Ten impenetrable particles of unequal masses

Point particles of masses 1, 6, 6, 3, 4, 1, 3, 4, 6 and 2 keep that order in a hard box of length 1. H = −Σ(1/mᵢ)∂ᵢ², and ψ vanishes at every contact, so this is a billiard in a 10-simplex. Bound its ground energy E, in units of π².

Bounds are rounded outwards (lower ones down, upper ones up). Percentages come from the printed bounds.

Equal masses m are free fermions with E = 385/m, and adding mass lowers E, so 385/6 ≤ E ≤ 385.

Let s₀, …, s₁₀ be the gaps. Their product φ is positive, and its local energy Hφ/φ, whose minimum is a lower bound (Barta), is 2/(s₀s₁) + 1/(3s₁s₂) + 1/(3s₂s₃) + 2/(3s₃s₄) + 1/(2s₄s₅) + 2/(s₅s₆) + 2/(3s₆s₇) + 1/(2s₇s₈) + 1/(3s₈s₉) + 1/(s₉s₁₀). Apply AM–GM with the weights (8, 2, 3, 4, 3, 7, 3, 4, 2, 6)/42. The resulting monomial is least at s = (8, 10, 5, 7, 7, 10, 10, 7, 6, 8, 6)/84, so π²E ≥ 8×42³/(5⁵·6¹²·7²⁸·8²⁴·9³·10³⁰·12¹⁷·16⁴·18³)^(1/42), or E ≥ 93.31.

Dropping the kinetic energy of every (k + 1)-th particle turns it into a wall that may stand anywhere. A block between walls costs e/length², and by Hölder the blocks together cost at least (Σ∛e)³. Unequal blocks are triangles and tetrahedra, certified by finite elements. Their e and all cube roots are rounded down.

k | frozen particles | blocks' masses and e | cost
1 | 1, 3, 5, 7, 9 | (6) 1/6; (3) 1/3; (1) 1; (4) 1/4; (2) 1/2 | (0.550 + 0.693 + 1 + 0.629 + 0.793)³ ≥ 49.22
1 | 2, 4, 6, 8, 10 | (1) 1; (6) 1/6; (4) 1/4; (3) 1/3; (6) 1/6 | (1 + 0.550 + 0.629 + 0.693 + 0.550)³ ≥ 40.07
2 | 1, 4, 7, 10 | (6, 6) 5/6; (4, 1) 2.812; (4, 6) 1.031 | (0.941 + 1.411 + 1.010)³ ≥ 38.00
2 | 2, 5, 8 | (1) 1; (6, 3) 1.214; (1, 3) 3.111; (6, 2) 1.555 | (1 + 1.066 + 1.459 + 1.158)³ ≥ 102.7
2 | 3, 6, 9 | (1, 6) 2.475; (3, 4) 1.450; (3, 4) 1.450; (2) 1/2 | (1.352 + 1.131 + 1.131 + 0.793)³ ≥ 85.59
3 | 1, 5, 9 | (6, 6, 3) 3.054; (1, 3, 4) 6.752; (2) 1/2 | (1.450 + 1.890 + 0.793)³ ≥ 70.59
3 | 2, 6, 10 | (1) 1; (6, 3, 4) 3.381; (3, 4, 6) 3.419 | (1 + 1.500 + 1.506)³ ≥ 64.28
3 | 3, 7 | (1, 6) 2.475; (3, 4, 1) 6.896; (4, 6, 2) 4.173 | (1.352 + 1.903 + 1.609)³ ≥ 115.0
3 | 4, 8 | (1, 6, 6) 5.220; (4, 1, 3) 6.515; (6, 2) 1.555 | (1.734 + 1.867 + 1.158)³ ≥ 107.7

Each particle moves in k of its k + 1 rows, so E ≥ 49.22 + 40.07 ≥ 89.29, E ≥ (38.00 + 102.7 + 85.59)/2 ≥ 113.1 and E ≥ (70.59 + 64.28 + 115.0 + 107.7)/3 ≥ 119.1. From above, try Πsᵃ, with a power a for each gap.

gap | adjacent Σ1/m | a | Σ(1/m)/(2a − 1) | mean s
s₀ | 1 | 3/2 | 1/2 | 4/42.5 = 0.094
s₁ | 1 + 1/6 = 7/6 | 7/4 | 7/15 | 4.5/42.5 = 0.106
s₂ | 1/6 + 1/6 = 1/3 | 5/4 | 2/9 | 3.5/42.5 = 0.082
s₃ | 1/6 + 1/3 = 1/2 | 5/4 | 1/3 | 3.5/42.5 = 0.082
s₄ | 1/3 + 1/4 = 7/12 | 5/4 | 7/18 | 3.5/42.5 = 0.082
s₅ | 1/4 + 1 = 5/4 | 7/4 | 1/2 | 4.5/42.5 = 0.106
s₆ | 1 + 1/3 = 4/3 | 7/4 | 8/15 | 4.5/42.5 = 0.106
s₇ | 1/3 + 1/4 = 7/12 | 5/4 | 7/18 | 3.5/42.5 = 0.082
s₈ | 1/4 + 1/6 = 5/12 | 5/4 | 5/18 | 3.5/42.5 = 0.082
s₉ | 1/6 + 1/2 = 2/3 | 3/2 | 1/3 | 4/42.5 = 0.094
s₁₀ | 1/2 | 5/4 | 1/3 | 3.5/42.5 = 0.082

With Σ(2a + 1) = 42.5 and the fourth column's sum, Dirichlet's integral gives π²E ≤ 41.5×40.5×(77/18)/4. A polynomial factor improves on it:

degree | terms | E ≤ | excess over 119.1 | time
0 | 1 | 182.2 | 53% | 5 ms
1 | 11 | 179.4 | 51% | 5 ms
2 | 66 | 164.1 | 38% | 10 ms
3 | 286 | 160.1 | 34% | 0.1 s

So 119.1 ≤ E ≤ 160.1, where the lower bound is that of k = 3. The last trial state has the mean gaps (0.099, 0.106, 0.072, 0.081, 0.086, 0.111, 0.113, 0.086, 0.077, 0.089, 0.080).